Lehmann's bounds on three ¹A₁ levels of two electrons on charges 3/2, 3/2 and 1/2 (equilateral triangle, R = 2.5 bohr)

Two electrons move in the continuum around fixed point charges: X(1), X(2) and X(3) form an equilateral triangle of side R, where R = 2.5. In atomic units Ĥ = h₁ + h₂ + 1/r₁₂, with h = −∇²/2 − (3/2)/r_X(1) − (3/2)/r_X(2) − (1/2)/r_X(3). Energies omit the Coulomb energy among the centres, 2·(3/4)/2.5 + (9/4)/2.5 = 1.5. The point group is C2v, with X(1) at (0, 1.25, −0.31), X(2) at (0, −1.25, −0.31) and X(3) at (0, 0, 1.86). In the sector ¹A₁ (totally symmetric), the levels are E₀ ≤ E₁ ≤ …, with each multiplet counted once. Enclose the lowest few together.

Energy bounds are rounded outwards (lower ones and ρ down, upper ones up), and certified gaps are rounded up. Heights above E₀ and their percentages come from the printed bounds.

The states of h below −0.296 are counted by the eigenvalues above 1 of its Birman–Schwinger kernel. Expanding that in 1518 Sturmians, with a bound on the rest, shows that eigenvalue number 30 is at most 0.967, so there are only 29: 12×a₁ + 7×b₂ + 7×b₁ + 3×a₂. Gaussian orbitals |i⟩ approximate those, and 4×a₁ + 2×b₂ + a₂ + b₁ more allow for correlation. Bounds on their residuals prove h ≥ Σ eᵢ|i⟩⟨i| − 0.296(1 − P), where P projects on all 37. These are the main ones used below, with their radius about the centre of charge, their mean inverse distance from each kind of centre (which shows where they sit) and their e:

orbital | √⟨r²⟩ | ⟨1/r_X(1)⟩ | ⟨1/r_X(3)⟩ | e
1a₁ | 1.51 | 0.94 | 0.44 | −2.0590
1b₂ | 1.72 | 1.02 | 0.40 | −1.7695
2a₁ | 2.29 | 0.47 | 0.76 | −1.1136
3a₁ | 3.2 | 0.43 | 0.31 | −0.8170
4a₁ | 2.9 | 0.48 | 0.34 | −0.8063
5a₁ | 3.6 | 0.32 | 0.37 | −0.6122
6a₁ | 4.9 | 0.26 | 0.31 | −0.5400

Without repulsion a configuration has its bare energy, the sum of its e. A state with an electron outside P is only known to lie above −2.0590 − 0.296 = −2.3550, a ceiling on every bound from these orbitals. Bazley's projection restores part of the repulsion: by Cauchy–Schwarz, 1/r₁₂ is at least the operator that is (Q r₁₂ Q)⁻¹ on a set Q of configurations and 0 elsewhere, so that replacement lowers every level.

Alone in Q, a configuration is lifted by 1/⟨r₁₂⟩, which is less than its true ⟨1/r₁₂⟩, while the others stay at their bare energies. The lowest few are:

sector | configuration | bare | ⟨r₁₂⟩ | bare + 1/⟨r₁₂⟩ | ⟨1/r₁₂⟩
¹A₁ | (1a₁)² | −2.0590 − 2.0590 = −4.1180 | 1.909 | −3.59 | 0.710
¹A₁ | (1b₂)² | −1.7695 − 1.7695 = −3.5390 | 2.127 | −3.07 | 0.711
¹A₁ | 1a₁ 2a₁ | −2.0590 − 1.1136 = −3.1726 | 2.489 | −2.77 | 0.513
¹A₁ | 1a₁ 3a₁ | −2.0590 − 0.8170 = −2.8760 | 3.205 | −2.56 | 0.415
¹A₁ | 1a₁ 4a₁ | −2.0590 − 0.8063 = −2.8653 | 2.921 | −2.52 | 0.502
¹A₁ | 1a₁ 5a₁ | −2.0590 − 0.6122 = −2.6712 | 3.687 | −2.40 | 0.328
¹A₁ | 1a₁ 6a₁ | −2.0590 − 0.5400 = −2.5990 | 4.844 | −2.39 | 0.268

That projection supplies a ρ ≤ Eₙ. Take the lowest n Ritz functions ψ of K correlated Gaussians, with upper bounds λ and residuals r = (Ĥ − λ)ψ. If their matrix of (Ĥ − x)(Ĥ − ρ) has k negative eigenvalues, then at least k levels lie between x and ρ, so Eₙ₋ₖ > x. That is Lehmann's bound. Even with half its kinetic energy, h is certified to stay above −3.4. So with T the electrons' kinetic energy and any s > 0, Ĥ + c ≥ (T + s)/2 for c = 6.8 + s/2. Dividing the product by Ĥ + c gives a weighted bound, in which (ρ + c)μ takes the place of ‖r‖² when x is near λ, for a certified μ ≥ 2⟨r|(T + s)⁻¹|r⟩. For comparison, "one by one" estimates the gap from applying that to single functions from the top down, each taking as its ρ the better of the result for the level above and Bazley's bound on it.

¹A₁ has 16·17/2 (a₁⊗a₁) + 9·10/2 (b₂⊗b₂) + 8·9/2 (b₁⊗b₁) + 4·5/2 (a₂⊗a₂) = 227 configurations. With Q made from the lowest orbitals:

orbitals | size of Q | E₀ ≥ | E₁ ≥ | E₂ ≥ | E₃ ≥
1 | 1 | −3.5943 | −3.5390 | −3.1726 | −2.8760
2 | 2 | −3.5893 | −3.1726 | −2.9666 | −2.8760
3 | 4 | −3.5875 | −2.9693 | −2.8760 | −2.8653
4 | 5 | −3.5861 | −2.9685 | −2.8760 | −2.8653
6 | 12 | −3.5759 | −2.9603 | −2.7562 | −2.6712
9 | 18 | −3.5754 | −2.9507 | −2.7514 | −2.6712
13 | 34 | −3.5740 | −2.9499 | −2.7434 | −2.5589
29 | 140 | −3.5708 | −2.9434 | −2.7396 | −2.5544
33 | 179 | −3.5619 | −2.9264 | −2.7358 | −2.5470
37 | 227 | −3.5563 | −2.9107 | −2.7261 | −2.5440

Take n = 3, ρ = −2.544, s = 2 and c = 7.8. In brackets is each Ritz value's gap to its weighted lower bound, with both rounded outwards:

K | λ₀ | λ₁ | λ₂ | seconds
12 | −3.527 (0.370) | −2.852 (0.839) | −2.678 (0.798) | 0.6
24 | −3.539 (0.054) | −2.871 (0.214) | −2.701 (0.341) | 1.3
48 | −3.5430 (0.0066) | −2.876 (0.033) | −2.706 (0.114) | 3.5
96 | −3.5435 (0.0013) | −2.8770 (0.0050) | −2.708 (0.017) | 11
192 | −3.54362 (0.00014) | −2.87715 (0.00067) | −2.7086 (0.0025) | 37
384 | −3.543628 (0.000026) | −2.87717 (0.00014) | −2.70870 (0.00039) | 150

At K = 384, the certified gaps compare with the estimates from the matrix's diagonal alone:

level | ‖r‖²/(ρ − λ) | unweighted gap | μ(ρ + c)/(ρ − λ) | weighted gap | one by one
E₀ | 0.0541/0.999628 ≈ 0.054 | 0.056 | 4.63×10⁻⁶·5.256/0.999628 ≈ 2.4×10⁻⁵ | 0.000026 | 3.4×10⁻⁵
E₁ | 0.0563/0.33317 ≈ 0.17 | 0.18 | 8.53×10⁻⁶·5.256/0.33317 ≈ 0.00013 | 0.00014 | 0.00026
E₂ | 0.0369/0.16470 ≈ 0.22 | 0.22 | 1.19×10⁻⁵·5.256/0.16470 ≈ 0.00038 | 0.00039 | 0.00038

level | leading configurations (uncertified) | best enclosure | height above E₀
E₀ | (1a₁)² 86%, (1b₂)² 11% | [−3.543654, −3.543628] | —
E₁ | (1b₂)² 69%, 1a₁ 2a₁ 12% | [−2.87731, −2.87717] | [0.666318, 0.666484] (±0.012%)
E₂ | 1a₁ 2a₁ 78%, (1b₂)² 7% | [−2.70909, −2.70870] | [0.834538, 0.834954] (±0.025%)